Ising model on the pyrochlore lattice, with J₁, J₂, J₃ and J₅

The infinite pyrochlore lattice has sites (0,0,0), (1,1,0), (1,0,1), (0,1,1), repeated with periods (2,2,0), (2,0,2) and (0,2,2), with metric R² = x² + y² + z². Each site has a spin σ = ±1, and H = Σ J σᵢσⱼ, counting each pair once, with couplings labelled by symmetry class.

class | R² | example | pairs per site
1 | 2 | (0,0,0) to (1,1,0) | 3
2 | 6 | (0,0,0) to (2,−1,1) | 6
3 | 8 | (0,0,0) to (−2,2,0), no site at its midpoint | 3
5 | 14 | (0,0,0) to (3,2,1) | 12

Bound the ground-state energy per site, E₀, for (J₁, J₂, J₃, J₅) = (20, 5, 9, 1), (−3, 1, −1, 1), (5, 3, 1, 2), (−3, 2, −1, 1), (4, −1, 1, −1), (2, −1, 1, −2) and (5, −3, 3, 1).

With spatial averages C = ⟨σᵢσⱼ⟩, the energy per site is E = 3J₁C₁ + 6J₂C₂ + 3J₃C₃ + 12J₅C₅. An inequality that holds in every state of a small cluster can be averaged over all the cluster's symmetry images. That makes it a linear constraint on these moments in any configuration, periodic or not. Below, a, b, c, … are the values on a cluster's sites, in order, and brackets give the classes of their pairs. Each step adds a constraint that the last optimum violates, and minimizes E again. The steps were picked from a wider search, with the final certificate known.

For (20, 5, 9, 1), E = 60C₁ + 30C₂ + 27C₃ + 12C₅. Term by term, E ≥ −129 at the moments (C₁, C₂, C₃, C₅) = (−1, −1, −1, −1).
On the equilateral triangle a (0,0,0), b (1,1,0), c (1,0,1) [all pairs in class 1], ⟨(a+b+c)²⟩ = 3 + 6C₁ ≥ 1, as the sum is odd, so L₁ = 1 + 3C₁ ≥ 0. It was −2 at the last optimum; now linear programming gives E ≥ −89 at (−1/3, −1, −1, −1).
On the equilateral triangle a (2,2,0), b (1,0,1), c (3,1,2) [all pairs in class 2], (a+b+c)² ≥ 1 gives L₂ = 1 + 3C₂ ≥ 0. It was −2; now E ≥ −69 at (−1/3, −1/3, −1, −1).
On (0,0,0), (−2,2,0), (−2,0,2) [all pairs in class 3], (a+b+c)² ≥ 1 gives L₃ = 1 + 3C₃ ≥ 0. It was −2; now E ≥ −51 at (−1/3, −1/3, −1/3, −1).
On (3,1,−2), (0,0,0), (2,3,1) [all pairs in class 5], (a+b+c)² ≥ 1 gives L₄ = 1 + 3C₅ ≥ 0. It was −2; now E ≥ −43 at (−1/3, −1/3, −1/3, −1/3).
On a (1,1,0), b (2,2,0), c (1,0,1), d (2,0,2), e (0,2,2) [ab, ac, cd in class 1; ad, ae, bc, ce in 2; bd, be, de in 3], ⟨(a+b+c+d+e)²⟩ = 5 + 6C₁ + 8C₂ + 6C₃ ≥ 1, so L₅ = 2 + 3C₁ + 4C₂ + 3C₃ ≥ 0. It was −4/3; now E ≥ −33 at (−1/3, 0, −1/3, −1/3).
On a (0,0,0), b (1,1,0), c (1,0,1), d (3,2,1), e (3,1,2) [ab, ac, bc, de in 1; bd, ce in 2; be, cd in 3; ad, ae in 5], ⟨(a+b+c+d+e)²⟩ = 5 + 8C₁ + 4C₂ + 4C₃ + 4C₅ ≥ 1, so L₆ = 1 + 2C₁ + C₂ + C₃ + C₅ ≥ 0. It was −1/3; now E ≥ −29 at (−1/3, 0, −1/3, 0).
The certificate is E + 29 = (15/2)L₁ + (1/2)L₃ + (9/2)L₅ + 12L₆, in which no term is negative. From above, a search of periodic cells suggests σ = −1 only at (0,0,0), (2,2,0), (1,5,0), (0,1,1), (3,2,1), (1,4,1), (1,3,2), (0,3,3), with periods (2,0,2), (2,4,−2), (−2,4,2) (16-site cell). Per cell 32 of 48, 48 of 96, 32 of 48 and 96 of 192 pairs are antiparallel, which matches the optimum, so E₀ = −29.
Relative to the ordering energy (a uniformly random configuration’s energy minus this one’s), 29, the gap went 345%, 207%, 138%, 76%, 48%, 14%, 0, and dropping one constraint reopens it to 52% (L₁), 3.4% (L₃), 21% (L₅) or 14% (L₆). For general couplings the multipliers are (2J₁ − 3J₂ − 10J₅)/2 on L₁, (2J₃ − 3J₂ − 2J₅)/2 on L₃, (3J₂ − 6J₅)/2 on L₅ and 12J₅ on L₆. Varying J₂ alone, the proof holds for 2 ≤ J₂ ≤ 16/3.

For (−3, 1, −1, 1), E = −9C₁ + 6C₂ − 3C₃ + 12C₅. With L₁ to L₆, E ≥ −18 at (1, −1/3, 1, −1/3).
On (−1,−1,0), (0,0,0), (1,0,1) [ab, bc in 1; ac in 2], (a−b+c)² ≥ 1 gives L₇ = 1 − 2C₁ + C₂ ≥ 0. It was −4/3; now E ≥ −12 at (1/3, −1/3, 1, −1/3).
On (2,−2,0), (0,0,0), (1,0,1) [bc in 1; ac in 2; ab in 3], (a−b+c)² ≥ 1 gives L₈ = 1 − C₁ + C₂ − C₃ ≥ 0. It was −2/3; now E ≥ −10 at (1, 1, 1, −1/3).
On (0,0,0), (−2,2,0), (1,0,1) [ac in 1; ab in 3; bc in 5], (b+c−a)² ≥ 1 gives L₉ = 1 − C₁ − C₃ + C₅ ≥ 0. It was −4/3, but (1/3, −1/3, 1/3, −1/3) still reaches −10.
On a (1,1,0), b (2,2,0), c (1,0,1), d (3,2,1), e (2,0,2) [ab, ac, bd, ce in 1; ad, ae, bc, de in 2; be, cd in 3], ⟨(a−b−c+d+e)²⟩ = 5 − 8C₁ + 8C₂ − 4C₃ ≥ 1, so L₁₀ = 1 − 2C₁ + 2C₂ − C₃ ≥ 0. It was −2/3; now E ≥ −26/3 at (5/9, 1/9, 1/9, −1/3).
The certificate is E + 26/3 = (11/3)L₄ + 2L₇ + L₉ + 2L₁₀. Take σ = −1 only where z ≡ 0, 1, 5 mod 6 (12-site cell). Per cell 8 of 36, 32 of 72, 16 of 36 and 96 of 144 pairs are antiparallel, which matches the optimum, so E₀ = −26/3.
Relative to the ordering energy, 26/3, the gap went 108%, 38%, 15%, 15%, 0, and dropping one constraint reopens it to 85% (L₄), 15% (L₇), 15% (L₉) or 15% (L₁₀). As C₁ = 5/9 + (1/9)L₄ − (2/3)L₇ − (1/3)L₉ + (1/3)L₁₀, any configuration within ε of E₀ has 5/9 − (1/3)ε ≤ C₁ ≤ 5/9 + (1/6)ε.

For (5, 3, 1, 2), E = 15C₁ + 18C₂ + 3C₃ + 24C₅. With L₁ to L₁₀, E ≥ −18 at (−1/3, −1/3, 1/3, −1/3).
On a (2,2,0), b (3,3,0), c (1,0,1), d (0,1,1), e (2,0,2) [ab, cd, ce in 1; ac, ad, de in 2; ae in 3; bc, bd, be in 5], ⟨(a+b+c+d+e)²⟩ = 5 + 6C₁ + 6C₂ + 2C₃ + 6C₅ ≥ 1, so L₁₁ = 2 + 3C₁ + 3C₂ + C₃ + 3C₅ ≥ 0. It was −2/3; now E ≥ −16 at (−1/3, −1/3, 1, −1/3).
The certificate is E + 16 = 2L₁ + 3L₂ + 5L₄ + 3L₁₁. Take σ = −1 only where y ≡ 1 mod 2 (4-site cell). Per cell 8 of 12, 16 of 24, 0 of 12 and 32 of 48 pairs are antiparallel, which matches the optimum, so E₀ = −16.
Relative to the ordering energy, 16, the gap went 13%, 0, and dropping one constraint reopens it to 13% (L₄) or 13% (L₁₁). Dropping just L₁ or L₂ costs nothing. For general couplings the multipliers are J₁ − 3J₃ on L₁, 2J₂ − 3J₃ on L₂, 4J₅ − 3J₃ on L₄ and 3J₃ on L₁₁. Varying J₃ alone, the proof holds for 0 ≤ J₃ ≤ 5/3.

For (−3, 2, −1, 1), E = −9C₁ + 12C₂ − 3C₃ + 12C₅. With L₁ to L₁₁, E ≥ −10 at (1/3, −1/3, −1/3, −1/3).
The certificate is E + 10 = L₂ + (1/2)L₃ + 4L₄ + (9/2)L₁₀. Take σ = −1 only where y ≡ 0, 1 mod 4 (8-site cell). Per cell 8 of 24, 32 of 48, 16 of 24 and 64 of 96 pairs are antiparallel, which matches the optimum, so E₀ = −10.
Relative to the ordering energy, 10, dropping one constraint reopens the gap to 2.9% (L₂), 50% (L₄) or 20% (L₁₀). Dropping just L₃ costs nothing. The simpler choice of σ = −1 only where y ≡ 1 mod 2 (4-site cell) has moments (−1/3, −1/3, 1, −1/3), so the certificate's nonzero term is L₃ = 4, and it lies (1/2)·4 = 2 above the lower bound.

For (4, −1, 1, −1), E = 12C₁ − 6C₂ + 3C₃ − 12C₅. With L₁ to L₁₁, E ≥ −23 at (−1/3, 1, −1/3, 1).
On (0,0,0), (1,1,0), (3,−2,1) [ab in 1; ac, bc in 5], (a+b−c)² ≥ 1 gives L₁₂ = 1 + C₁ − 2C₅ ≥ 0. It was −4/3; now E ≥ −15 at (−1/3, 1, −1/3, 1/3).
On (2,2,0), (0,1,1), (2,0,2) [ab, bc in 2; ac in 3], (a−b+c)² ≥ 1 gives L₁₃ = 1 − 2C₂ + C₃ ≥ 0. It was −4/3; now E ≥ −11 at (−1/3, 1, 1, 1/3).
The certificate is E + 11 = 2L₁ + 6L₁₂ + 3L₁₃. Take σ = −1 only where 2x + y ≡ 0, 3 mod 4 (8-site cell). Per cell 16 of 24, 16 of 48, 16 of 24 and 32 of 96 pairs are antiparallel, and the moments are (−1/3, 1/3, −1/3, 1/3), so E₀ = −11.
Relative to the ordering energy, 11, the gap went 109%, 36%, 0, and dropping one constraint reopens it to 36% (L₁), 73% (L₁₂) or 36% (L₁₃). The simpler choice of σ = +1 everywhere has moments (1, 1, 1, 1), so the certificate's nonzero term is L₁ = 4, and it lies 2·4 = 8 above the lower bound.

For (2, −1, 1, −2), E = 6C₁ − 6C₂ + 3C₃ − 24C₅. With L₁ to L₁₃, E ≥ −21 at (1, 1, 1, 1).
The certificate is E + 21 = 6L₁₂ + 3L₁₃ + 12(1 − C₅). Take σ = +1 everywhere. Per cell 0 of 12, 0 of 24, 0 of 12 and 0 of 48 pairs are antiparallel, which matches the optimum, so E₀ = −21.
Relative to the ordering energy, 21, dropping one constraint reopens the gap to 38% (L₁₂) or 19% (L₁₃). For general couplings the multipliers are 3J₁ on L₁₂, 3J₃ on L₁₃, −6J₂ − 6J₃ on (1 − C₂) and −6J₁ − 12J₅ on (1 − C₅). Varying J₅ alone, the proof holds for J₅ ≤ −1. Above −1 the structure is beaten by σ = −1 only where 2x + y ≡ 0, 3 mod 4 (8-site cell), with moments (−1/3, 1/3, −1/3, 1/3).

For (5, −3, 3, 1), E = 15C₁ − 18C₂ + 9C₃ + 12C₅. With L₁ to L₁₃, E ≥ −18 at (−1/3, 1, 1, −1/3).
On (0,0,0), (1,1,0), (2,−1,1) [ab in 1; ac, bc in 2], (a+b−c)² ≥ 1 gives L₁₄ = 1 + C₁ − 2C₂ ≥ 0. It was −4/3, but (−1/3, 1/3, −1/3, −1/3) still reaches −18.
On a (2,1,−1), b (1,2,−1), c (0,0,0), d (3,3,0), e (1,0,1), f (0,1,1), g (3,2,1), k (2,3,1), l (2,0,2), m (3,1,2), o (0,2,2), p (1,3,2), add these lines, whose means follow the arrows:
  13(lm + op) + 2(ab + ef + gk) + ce + cf + dg + dk − 2(el + fo + gm + kp) → 28C₁
  −(ac + ad + bc + bd) − 2(em + fp + gl + ko) − 7(ae + ag + bf + bk + eo + fl + gp + km) → −68C₂
  8(lo + mp) + 7(eg + fk) → 30C₃
  7(ao + ap + bl + bm) + 2(cm + cp + dl + do) + cg + ck + de + df → 40C₅
  2(cl + co + dm + dp) − 2(af + ak + be + bg) → 0, in a further class 3′, with R² = 8
  8(lp + mo) + 2(al + am + bo + bp + ek + fg) − 7(ep + fm + go + kl) → 0, in a further class 4, with R² = 10
Over 2¹² states the least sum is −42, so L₁₅ = 21 + 14C₁ − 34C₂ + 15C₃ + 20C₅ ≥ 0. It was −20/3; now E ≥ −702/49 at (−1/3, 29/147, −29/147, −1/3).
On a (3,0,−1), b (2,1,−1), c (3,−1,0), d (0,0,0), e (4,0,0), f (1,1,0), g (2,2,0), k (2,−1,1), l (1,0,1), m (0,1,1), o (4,1,1), p (3,2,1), r (2,0,2), s (3,1,2), add:
  4(ac + df + dl + dm + fl + fm + lm + ps) + ae + ce + op + os → 36C₁
  2(af + cl + fp + ls) − (ao + co + ep + es) − 2(ag + bd + bp + cr + dk + gm + ks + mr) → −12C₂
  2(al + bk + cf + fs + gr + lp) → 12C₃
  4(am + cm + dp + ds) → 16C₅
  2(ad + cd + mp + ms) − 2(ar + bs + cg + kp) → 0, in class 4
Over 2¹⁴ states the least sum is −20, so L₁₆ = 5 + 9C₁ − 3C₂ + 3C₃ + 4C₅ ≥ 0. It was −76/147; now E ≥ −14 at (−1/3, 1/3, −1/3, 0).
The certificate is E + 14 = (17/19)L₁ + (9/19)L₁₅ + (12/19)L₁₆. Take σ = −1 only at (0,0,0), (1,1,0), (2,0,2), (3,1,2), (1,2,3), (0,3,3), (1,0,5), (0,1,5), with periods (4,0,0), (0,4,0), (2,2,4) (16-site cell). Per cell 32 of 48, 32 of 96, 32 of 48 and 96 of 192 pairs are antiparallel, which matches the optimum, so E₀ = −14.
Relative to the ordering energy, 14, the gap went 29%, 29%, 2.3%, 0, and dropping one constraint reopens it to 15% (L₁₅) or 2.3% (L₁₆). Dropping just L₁ costs nothing. The simpler choice of σ = −1 only where 2x + y ≡ 0, 3 mod 4 (8-site cell) has moments (−1/3, 1/3, −1/3, 1/3), so the certificate's nonzero terms are L₁₅ = 20/3 and L₁₆ = 4/3, and it lies (9/19)·(20/3) + (12/19)·(4/3) = 4 above the lower bound.

The searches whose results were kept took 2 s.